Ground-state conditions on ⟨Z⟩ for the spin-1/2 XYZ model in a field on the pendant-spin kagome lattice, J = (1, 1), η = 0.5, Δ = 0.4, h = 1.5

Spins 1/2 with Pauli matrices X, Y, Z sit on the infinite kagome lattice with one extra site hanging from every site. Its 2D cell has six sites (A1 to A3, B1 to B3), and A2(0,1) is A2 shifted by (0,1) cells. Each cell's nine bonds form two symmetry classes:
class 1, J₁ = 1: A1–A2, A1–A2(0,1), A1–A3, A1–A3(−1,1), A2–A3, A2–A3(−1,0) (making a connected net)
class 2, J₂ = 1: A1–B1, A2–B3, A3–B2 (to the pendant sites, making dimers)
H = Σ J (XᵢXⱼ + η YᵢYⱼ + Δ ZᵢZⱼ) − h Σ Zᵢ counts each bond once, with η = 0.5, Δ = 0.4 and h = 1.5. Bound m(B), the mean of ⟨Z⟩ over the B sites, from both sides, for every periodic state that has the least energy per site, e.

Bounds and ranges are rounded outwards (lower ends down, upper ends up). Widths and percentages come from the printed numbers.

Let x₁, x₂ be the means of ⟨XX⟩ over each class, y₁, y₂ those of ⟨YY⟩ over each class, z₁, z₂ those of ⟨ZZ⟩ over each class and m(A), m(B) those of ⟨Z⟩ over each letter's sites. Then e = x₁ + 0.5 x₂ + 0.5 y₁ + 0.25 y₂ + 0.4 z₁ + 0.2 z₂ − 0.75 m(A) − 0.75 m(B). A ground state is stationary, ⟨[H, O]⟩ = 0 for any local O. It is also stable, ⟨P†[H, P]⟩ ≥ 0, as no local operator P can lower its energy (Bratteli–Kishimoto–Robinson). Both conditions are linear in the state, so they survive averaging over symmetries.

Call B1 site 0 and its neighbour A1 site 1. Then
  [H, X₀]/2i = −1.5 Y₀ + 0.4 Y₀Z₁ − 0.5 Z₀Y₁
  [H, Y₀]/2i = 1.5 X₀ − 0.4 X₀Z₁ + Z₀X₁
For P = aX₀ + ibY₀, stability reads a²(1.5 m(B) − 0.4 z₂ − 0.5 y₂) + 2ab(−1.5 + 0.4 m(A)) + b²(1.5 m(B) − 0.4 z₂ − x₂) ≥ 0 for all real a and b. In particular a = ±b gives 3m(B) − 0.8 z₂ − 0.5 y₂ − x₂ − 3 + 0.8 m(A) ≥ 0 and 3m(B) − 0.8 z₂ − 0.5 y₂ − x₂ + 3 − 0.8 m(A) ≥ 0.
Stationarity of Y₀X₁, with equivalent strings merged and A2 as site 2, is
  m(B) − 0.5 m(A) + 1.5 x₂ − 1.5 y₂ + 1.6 ⟨Y₀Y₁Z₂⟩ − 2⟨Y₀Z₁Y₂⟩ = 0.

Any state bounds e from above. These repeat a unit along the given cell vectors, perhaps with commuting or disjoint gates on top, so that interval arithmetic can evaluate them on the infinite lattice.
optimized unit | repeated by | e ≤
six unentangled spins | (1,0) (0,1) | −1.3744
six spins with 9 commuting gates exp(−iθSᶻSᶻ), one a bond, in local axes | (1,0) (0,1) | −1.4547
one 12-site cluster | (1,0) (1,−2) | −1.4732
one 12-site cluster joined by two 4-site gates | (1,0) (1,−2) | −1.4921

The matrix ⟨P†Q⟩ over any list of operators is positive semidefinite in every state. A ground state averaged over symmetries keeps its energy, so entries can be equated under translations and 12 point operations, and many vanish or coincide by spin symmetries and time reversal. Optimizing over the remaining entries, or moments, is a semidefinite program, whose dual certificate is verified in interval arithmetic. Lists are centred on A1 and B1, with 1 included, and reach is the sum of an operator's sites' distances from the centre, in bonds. This positivity uses X, Y, Z to reach 2 (54+18); H's own bond strings to reach 4 (69+21); other Pauli strings on bonds to reach 2 (42+6); products of spins two steps apart to reach 2 (180+36). Stability uses X, Y, Z to reach 1 (18+6); bond strings to reach 1 (45+9). The equations come from those short products O of two listed operators whose commutator needs no new moment. Each row minimizes and maximizes m(B), and also e where no trial energy is assumed.
row | constraints | moments | equations | m(B) | width, of the possible 2 | e | seconds for m(B)
1 | positivity, and e at most the unentangled state's | 1470 | 0 | 0.131 to 1.000 | 43% | ≥ −1.5820 | 4
2 | positivity, and e at most the best trial state's | 1470 | 0 | 0.418 to 0.995 | 29% | ≥ −1.5820 | 5
3 | positivity and stationarity, with no trial state | 1470 | 30 | −0.987 to 0.959 | 97% | −1.5799 to 2.2036 | 7
4 | row 3, and stability for P on one site | 1470 | 30 | 0.556 to 0.959 | 20% | −1.5799 to −0.9380 | 6
5 | row 3, and stability for sums of one-site operators | 1470 | 30 | 0.568 to 0.955 | 19% | −1.5799 to −1.0114 | 7
6 | row 5, with bond strings in those sums | 1470 | 30 | 0.577 to 0.949 | 19% | −1.5797 to −1.1827 | 6
7 | row 6 without stationarity | 1470 | 0 | 0.568 to 0.952 | 19% | −1.5808 to −1.1698 | 5
8 | row 6, and e at most the best trial state's | 1470 | 30 | 0.608 to 0.945 | 17% | ≥ −1.5797 | 6
9 | row 8 with longer lists | 3479 | 205 | 0.651 to 0.939 | 14% | ≥ −1.5618 | 85

Row 9 takes other Pauli strings on bonds to reach 3 (114+30); three-spin products to reach 2 (270+0) for positivity and X, Y, Z to reach 2 (54+18); bond strings to reach 2 (63+9) for stability. The trial energy alone (row 2) leaves a window of 0.577, stability and stationarity alone (row 6) leave 0.372, and together (row 8) they leave 0.337. With no wavefunction at all, the conditions prove e ≤ −1.1827, which is weaker than even the unentangled state.

The rows' certificates aren't printed. Row 9 gives the best lower bound on e, and a trial state the best upper one. So −1.5618 ≤ e ≤ −1.4921, which is 0.1177 to 0.1874 below the unentangled state's −1.3744.
The result is 0.651 ≤ m(B) ≤ 0.939, from row 9. The unentangled state has 0.876, and the best trial state has 0.826. Row 8 also bounds other symmetry-averaged means:
mean | proved range
x₁ | −0.329 to −0.210
x₂ | −0.671 to −0.284
y₁ | −0.312 to −0.092
XX on A1–B2 (2 steps apart) | 0.064 to 0.225
XX on A1–A2(1,0) (2 steps apart) | −0.406 to 0.782
XX on A1–A1(1,0) (3 steps apart) | −0.930 to 0.926

At other fields, row 6 needs no trial state to give:
h | m(B) | e | width of e's range, relative to its lower end
0.5 | −0.201 to 0.842 | −1.2467 to −0.9423 | 24%
1 | 0.011 to 0.924 | −1.3618 to −0.9847 | 28%
2 | 0.799 to 0.962 | −1.8690 to −1.5511 | 17%
2.5 | 0.894 to 0.973 | −2.2016 to −1.9736 | 10%
3.5 | 0.969 to 0.992 | −2.9580 to −2.9309 | 0.92%